Euler–Rayleigh sums for a confined well in two dimensions

(a) A particle in two dimensions is kept in r < 1, with ∂ψ/∂n = −4ψ at r = 1. It has H = p² − λv, with ħ = 1 and v = (1 − r)²/r. Enclose the coupling λ₁ above which it has a negative level. Also bound the next such coupling λ₂ with the same symmetry.
(b) Enclose the coupling λ₁ above which it has a negative level with angular momentum ℓ = 1. The rest is as in (a).

Bounds are rounded outwards (lower ones down, upper ones up). Gaps and percentages come from the rounded numbers as printed.

(a) The lowest state f is radial. Here ∇²f = f″ + f′/r, with weight r. The wall sets f′(1) = −4f(1). The regular solution of −∇²f = λvf is Σ(−λ)ᵏfₖ, with f₀ = 1, and each rⁿ in vfₖ puts rⁿ⁺²/((n + 2)²) into fₖ₊₁. With cₖ = fₖ(1) + fₖ′(1)/4, Σ(−λ)ᵏcₖ is entire of order ½ and equals Π(1 − λ/λⱼ). Newton's identities give sₖ = Σλⱼ⁻ᵏ, and sₖ^(−1/k) < λ₁ < sₖ₋₁/sₖ.

Order 1:
  f₁ = r − r²/2 + r³/9
  c₁ = 5/4 − 3/4 + 7/36 = 25/36
  s₁ = c₁ = 25/36
so λ₁ ≥ 1.44.

Order 2:
  f₂ = r²/4 − 5r³/18 + 19r⁴/144 − 13r⁵/450 + r⁶/324
  c₂ = 3/8 − 35/72 + 19/72 − 13/200 + 5/648 = 1547/16200
  s₂ = c₁s₁ − 2c₂ = 625/1296 − 1547/8100 = 9437/32400
so λ₁ ≥ 1.852 and λ₁ ≤ 2.385.

Order 3:
  f₃ = r³/36 − 7r⁴/144 + 3r⁵/80 − 1027r⁶/64800 + 6247r⁷/1587600 − 71r⁸/129600 + r⁹/26244
  c₃ = 7/144 − 7/72 + 27/320 − 1027/25920 + 68717/6350400 − 71/43200 + 13/104976 = 69997/12859560
  s₃ = c₁s₂ − c₂s₁ + 3c₃ = 9437/46656 − 1547/23328 + 69997/4286520 = 5222081/34292160
so λ₁ ≥ 1.8726 and λ₁ ≤ 1.9127.

So 1.8726 ≤ λ₁ ≤ 1.9127, a gap of 2.1% of λ₁ itself. Numerically (uncertified) λ₁ ≈ 1.87440. On the same scale the lower bounds 1.4400, 1.8520 and 1.8726 miss it by 23%, 1.2% and 0.096%, and the upper bounds 2.3850 and 1.9127 by 27% and 2.0%.

Removing the first term from s₂, which works best, gives λ₂ ≥ (9437/32400 − 1/1.9127²)^(−1/2) ≥ 7.4, against about 13.5 (uncertified).

(b) Writing ψ = re^(iθ)f(r) makes f a radial function in 4 dimensions, with ∇²f = f″ + 3f′/r and weight r³. The wall sets f′(1) = −5f(1). The regular solution of −∇²f = λvf is Σ(−λ)ᵏfₖ, with f₀ = 1, and each rⁿ in vfₖ puts rⁿ⁺²/((n + 2)(n + 4)) into fₖ₊₁. With cₖ = fₖ(1) + fₖ′(1)/5, Σ(−λ)ᵏcₖ is entire of order ½ and equals Π(1 − λ/λⱼ).

Order 1:
  f₁ = r/3 − r²/4 + r³/15
  c₁ = 2/5 − 7/20 + 8/75 = 47/300
  s₁ = c₁ = 47/300
so λ₁ ≥ 6.38.

Order 2:
  f₂ = r²/24 − 11r³/180 + 3r⁴/80 − 23r⁵/2100 + r⁶/720
  c₂ = 7/120 − 22/225 + 27/400 − 23/1050 + 11/3600 = 29/3150
  s₂ = c₁s₁ − 2c₂ = 2209/90000 − 29/1575 = 3863/630000
so λ₁ ≥ 12.7 and λ₁ ≤ 25.6.

Order 3:
  f₃ = r³/360 − 13r⁴/2160 + 29r⁵/5040 − 1853r⁶/604800 + 383r⁷/396900 − 173r⁸/1008000 + r⁹/71280
  c₃ = 1/225 − 13/1200 + 29/2520 − 20383/3024000 + 383/165375 − 2249/5040000 + 7/178200 = 502319/1746360000
  s₃ = c₁s₂ − c₂s₁ + 3c₃ = 181561/189000000 − 1363/945000 + 502319/582120000 = 462331/1212750000
so λ₁ ≥ 13.79 and λ₁ ≤ 16.09.

So 13.79 ≤ λ₁ ≤ 16.09, a gap of 16% of λ₁ itself. Numerically (uncertified) λ₁ ≈ 14.091. On the same scale the lower bounds 6.38, 12.70 and 13.79 miss it by 55%, 9.9% and 2.1%, and the upper bounds 25.60 and 16.09 by 82% and 14%.

Removing the first term from s₂, which works best, gives λ₂ ≥ (3863/630000 − 1/16.09²)^(−1/2) ≥ 20.9, against about 36.9 (uncertified).